Magnetization steps of spins 3/2 on a ring of 6 with one edge capped

All 7 sites have spin s = 3/2. H = Σ J Sᵢ·Sⱼ over 8 bonds:
J = 3 on 1–2, 3–4, 5–6
J = 1 on 1–6, 1–7, 2–3, 2–7, 4–5
Bound the lowest energy E(S) of each total spin. With M the total Sᶻ, which M are provably the ground state's in H − hM?

Bounds on E(S) are rounded outwards (lower ones down, upper ones up), and the largest ε is rounded up. Gaps, steps and percentages come from the printed numbers.

The polarized state has E(21/2) = 3×6.75 + 5×2.25 = 31.5. A magnon Σ uᵢS⁻ᵢ lowers this by ε if εuᵢ = Σⱼ J sⱼ(uᵢ − uⱼ). Here Σⱼ J sⱼ is 7.5 on {1,2}, 6 on {3,4,5,6} and 3 on {7}, which leads to ε(ε³ − (33/2)ε² + 72ε − 567/8)(ε³ − (51/2)ε² + (369/2)ε − 2241/8) = 0. The largest ε is the top root of ε³ − (51/2)ε² + (369/2)ε − 2241/8, just under 12.7691. With each spin split into 2s spins 1/2, magnons are bosons whose hard cores and SᶻSᶻ repulsion (J > 0) only raise the energy, so E(21/2 − k) ≥ 31.5 − 12.7691k, and ε is the saturation field.

For S = 3/2, split H − 1.5M into solvable pieces, whose minima add up to a lower bound. S(A) sums the spins on the sites A, and a ⊗ b → c gives the sizes of two spins and of their sum. M′ is a piece's own M:
  2.5 S₃·S₄ − 1.5M′ is least at 3/2 ⊗ 3/2 → 0: 2.5×(−3.75) − 1.5×0 = −9.375; likewise S₅·S₆
  S₁·S(2,6) is least at 3/2 ⊗ 3 → 3/2: −6; likewise S₂·S(1,3)
  0.5 S₄·S(3,5) is least at 3/2 ⊗ 3 → 3/2: 0.5×(−6) = −3; likewise S₅·S(4,6)
  0.5 S(1,2,7)² − 1.5M′ is least at spin 1/2: 0.5×0.75 − 1.5×(1/2) = −0.375
Bonds in several pieces get their full J: 3×1 = 3 on 1–2; 2.5 + 0.5 = 3 on 3–4; 2×0.5 = 1 on 4–5 (and bonds equivalent by symmetry). The pieces' fields total 1.5 on every site. Subtract the squares' s(s+1) terms, 5.625. The sum is −2×9.375 − 2×6 − 2×3 − 0.375 − 5.625 = −42.75, so at M = S, E(S) ≥ −42.75 + 1.5S.

A moment bound minimizes ⟨H⟩ requiring only ⟨O†O⟩ ≥ 0 for spin polynomials O of a given degree (at degree 3, scalars and vectors on connected sites), and that S² acts as S(S+1) in the moments used. From degree 2 it also uses two facts about a sector's lowest state: ⟨[H, Sᵢ·Sⱼ×Sₖ]⟩ = 0, and ⟨[O, [H, O]]⟩ ≥ 0 for O = Σ c Sᵢ·Sⱼ. At S = 3/2 the sizes are 12 (<0.1 s), 135 (0.1 s) and 429 (0.2 s) moments. Certified bounds on E(S), with the pieces retuned for each S:
S | multiplets | magnons ≥ | pieces ≥ | degree 1 ≥ | degree 2 ≥ | degree 3 ≥ | trial ≤
19/2 | 6 | 18.730 | 18.000 | 3.086 | 18.276 | 18.730 | 18.731
17/2 | 21 | 5.961 | 6.000 | −7.663 | 6.497 | 7.091 | 7.218
15/2 | 56 | −6.808 | −6.000 | −17.073 | −3.919 | −3.262 | −3.128
13/2 | 119 | −19.577 | −15.500 | −25.145 | −12.975 | −12.326 | −12.170
11/2 | 210 | −32.346 | −23.500 | −31.882 | −20.659 | −20.064 | −19.893
9/2 | 315 | −45.115 | −31.500 | −37.281 | −26.952 | −26.449 | −26.290
7/2 | 400 | −57.884 | −35.500 | −41.341 | −31.822 | −31.446 | −31.306
5/2 | 426 | −70.653 | −38.000 | −44.058 | −35.243 | −34.990 | −34.889
3/2 | 364 | −83.422 | −40.500 | −45.417 | −37.162 | −36.983 | −36.939
1/2 | 210 | −96.191 | −42.000 | −45.342 | −36.786 | −36.579 | −36.530

Relative to the spectrum's width, about 31.5 + 36.939 = 68.439, the worst gaps to the trial energies are 87% for magnons (at S = 1/2), 8.0% for pieces (at S = 1/2), 23% for degree 1 (at S = 19/2), 1.2% for degree 2 (at S = 13/2) and 0.25% for degree 3 (at S = 11/2).

M = S is lowest wherever its trial energy − hS is below the lower bound − hS′ of every other spin S′. That proves these steps below saturation:
  M = 3/2 between h = 0 and −34.99 + 36.939 = 1.949
  M = 5/2 between h = −34.889 + 36.983 = 2.094 and −31.446 + 34.889 = 3.443
  M = 7/2 between h = −31.306 + 34.99 = 3.684 and −26.449 + 31.306 = 4.857
  M = 9/2 between h = −26.29 + 31.446 = 5.156 and −20.064 + 26.29 = 6.226
  M = 11/2 between h = −19.893 + 26.449 = 6.556 and −12.326 + 19.893 = 7.567
  M = 13/2 between h = −12.17 + 20.064 = 7.894 and −3.262 + 12.17 = 8.908
  M = 15/2 between h = −3.128 + 12.326 = 9.198 and 7.091 + 3.128 = 10.219
  M = 17/2 between h = 7.218 + 3.262 = 10.48 and 18.73 − 7.218 = 11.512
  M = 19/2 between h = 18.731 − 7.091 = 11.64 and 31.5 − 18.731 = 12.769
The widest of these, at 1/7 of the full M, spans 15% of the saturation field. With the upper and lower bounds swapped, the same test shows that S = 1/2 is never lowest at any h ≥ 0.